Closed-form bounds for a benzenoid C₃₄H₂₀ hydrocarbon of eight rings in the Hubbard model

The molecule is C₃₄H₂₀, with the SMILES c1ccc2cc3c(ccc4cc5c6cc7ccccc7cc6c6ccccc6c5cc43)cc2c1. Its 34 carbons, numbered in that order, have one π orbital each, and the 41 bonds are 1–2–…–31, 32–33–34, 1–34, 4–33, 6–31, 7–32, 10–31, 12–29, 13–22, 15–20 and 23–28. The Hamiltonian is H = −t Σ hᵢⱼ + U Σ nᵢ↑nᵢ↓, where hᵢⱼ = Σσ (c†ᵢσ cⱼσ + h.c.) hops along a bond. Here t = 1 and U = 2.4, so energies are in units of t.

We bracket E₀, the lowest energy of this finite lattice model with 34 π electrons, from the bond graph and its spectrum. Working figures are rounded, while bounds come from interval arithmetic.

Bounds are rounded outwards (lower ones down, upper ones up), and working figures to the nearest. Gaps and percentages come from the printed bounds.

The graph is bipartite, with the 17 atoms 1, 3, 5, 7, 9, 11, 13, 15, 17, 19, 21, 23, 25, 27, 29, 31 and 33 on one sublattice and 17 on the other, so by Lieb's theorem the ground state has spin 0. Its adjacency matrix A has no zero eigenvalues, and the eigenvalues are ±x, where y = x² solves y¹⁷ − 41y¹⁶ + 758y¹⁵ − … − 2025 = 0. So x = 2.5963, 2.4403, 2.2285, 2.1148, 1.8444, 1.6901, 1.4976, 1.4398, 1.3512, 1.2127, 1.1564, 1.0992, 1, 0.7879, 0.5957, 0.5444 and 0.4213. Dropping the repulsion gives E₀ ≥ −2Σx ≥ −48.042.

At half filling the repulsion equals 1.2Σ(nᵢ − 1)². Give each atom all of its repulsion and half of each hop. Its d neighbours act as one orbital with hopping √d/2, so that star's lowest energy is 0.6 − √(0.36 + d). With 20 of degree 2 and 14 of degree 3, E₀ ≥ −20×0.9363 − 14×1.2331 = −35.9894.

Langer and Mattis's bound splits H − 20.4 by spin, into two copies of Tσ + 0.6Σsᵢ(nᵢσ − ½), where Tσ is one spin's hopping and sᵢ = 2nᵢ,−σ − 1 = ±1 is conserved. With s the diagonal matrix of those signs, each is at least −½tr√(A² + 0.36 − 0.6(As + sA)). Changing sign on one sublattice reverses only the last term, so by concavity it can be dropped:
E₀ ≥ 20.4 − tr√(A² + 0.36) ≈ 20.4 − 2(2.6647 + 2.5130 + 2.3079 + 2.1983 + 1.9395 + 1.7934 + 1.6133 + 1.5598 + 1.4784 + 1.3530 + 1.3028 + 1.2523 + 1.1662 + 0.9903 + 0.8455 + 0.8102 + 0.7331) = −32.6434, and the certified bound is E₀ ≥ −32.644.

Counting closed walks avoids the eigenvalues. From tr A² = 82, Jensen's inequality gives E₀ ≥ 20.4 − 34√(41/17 + 0.36) ≥ −36.206. The graph has 41 bonds, 62 two-bond paths, 94 three-bond paths, 14 three-armed stars and eight 6-cycles, so tr A⁴ = 2×41 + 4×62 = 330 and tr A⁶ = 2×41 + 12×62 + 6×94 + 12×14 + 12×8 = 1654. The Gauss rule with these moments of y = x² has nodes at the roots of 562y² − 3647y + 3341, 1.104 and 5.385, with weights 23.614 and 10.386. It can only overestimate √(y + 0.36), whose fourth derivative is negative, so E₀ ≥ −33.066, which recovers 88% of the 3.562 that Jensen lost.

For upper bounds, let the two spins fill the negative levels of −A with opposite staggered potentials ±Δ. At Δ = 0.4, with ω = √(x² + Δ²), each eigenvalue ±x contributes −x²/ω to the hopping energy and Δ/ω to the total staggered moment.

x | eigenvalues | ω | x²/ω | Δ/ω
2.5963 | 2 | 2.627 | 2.566 | 0.152
2.4403 | 2 | 2.473 | 2.408 | 0.162
2.2285 | 2 | 2.264 | 2.194 | 0.177
2.1148 | 2 | 2.152 | 2.078 | 0.186
1.8444 | 2 | 1.887 | 1.803 | 0.212
1.6901 | 2 | 1.737 | 1.644 | 0.230
1.4976 | 2 | 1.550 | 1.447 | 0.258
1.4398 | 2 | 1.494 | 1.388 | 0.268
1.3512 | 2 | 1.409 | 1.296 | 0.284
1.2127 | 2 | 1.277 | 1.152 | 0.313
1.1564 | 2 | 1.224 | 1.093 | 0.327
1.0992 | 2 | 1.170 | 1.033 | 0.342
1.0000 | 2 | 1.077 | 0.929 | 0.371
0.7879 | 2 | 0.884 | 0.702 | 0.452
0.5957 | 2 | 0.718 | 0.494 | 0.557
0.5444 | 2 | 0.676 | 0.438 | 0.592
0.4213 | 2 | 0.581 | 0.305 | 0.688

The hopping energy is −45.940, and the moment per atom is m = 0.3277. Each atom's double occupancy is (1 − mᵢ²)/4, and uneven moments only lower the total, so this spin-density wave's repulsion is at most 20.4(1 − m²) ≈ 18.209, and E₀ ≤ −27.731. A self-consistent unrestricted determinant reaches −27.782, with |n↑ − n↓| = 0.44 (32), 0.42 (5), 0.41 (14), 0.40 (11, 21), 0.39 (8, 9), 0.38 (30), 0.37 (3, 34), 0.36 (16, 19), 0.33 (1, 2), 0.32 (17, 18), 0.30 (24, 27), 0.28 (6, 25, 26), 0.27 (7, 12, 13, 22, 29, 31), 0.26 (10), 0.25 (4, 33) and 0.24 (15, 20, 23, 28) on the atoms in brackets.

The free determinant Φ can also be mixed with Σ(nᵢ↑ − ½)(nᵢ↓ − ½)Φ. Φ's bond orders pᵢⱼ = (sign A)ᵢⱼ run from 0.417 on 22–23 to 0.783 on 8–9. Before rounding, they have Σp⁴ = 5.675 over all pairs and Σp³ = 8.826 over bonds. By Wick's theorem the new state has norm² v = (34 + 2×5.675)/16 = 2.834, and lies (48.041 + 2×8.826)/(4v) = 5.795 above Φ. This two-state mixture has about −27.641 + 2.8975 − √(2.8975² + 5.76v), and gives E₀ ≤ −29.715.

With the two-state mixture, −32.644 ≤ E₀ ≤ −29.715, a gap of 9.9% of that state's binding energy from separate atoms. Redoing the closed-form constructions at other U, with Δ retuned (to 0, the free determinant, for U ≤ 2), gives:

U | E₀ ≥ | ≤ spin-density wave | ≤ two-state mixture | gap to the best of these
0.5 | −44.035 | −43.791 | −43.911 | 0.28%
1 | −40.496 | −39.541 | −39.994 | 1.3%
2 | −34.621 | −31.041 | −32.586 | 6.2%
4 | −26.320 | −18.767 | −18.475 | 40%
8 | −17.148 | −10.004 | 9.080 | 71%
16 | −9.689 | −5.092 | 63.764 | 90%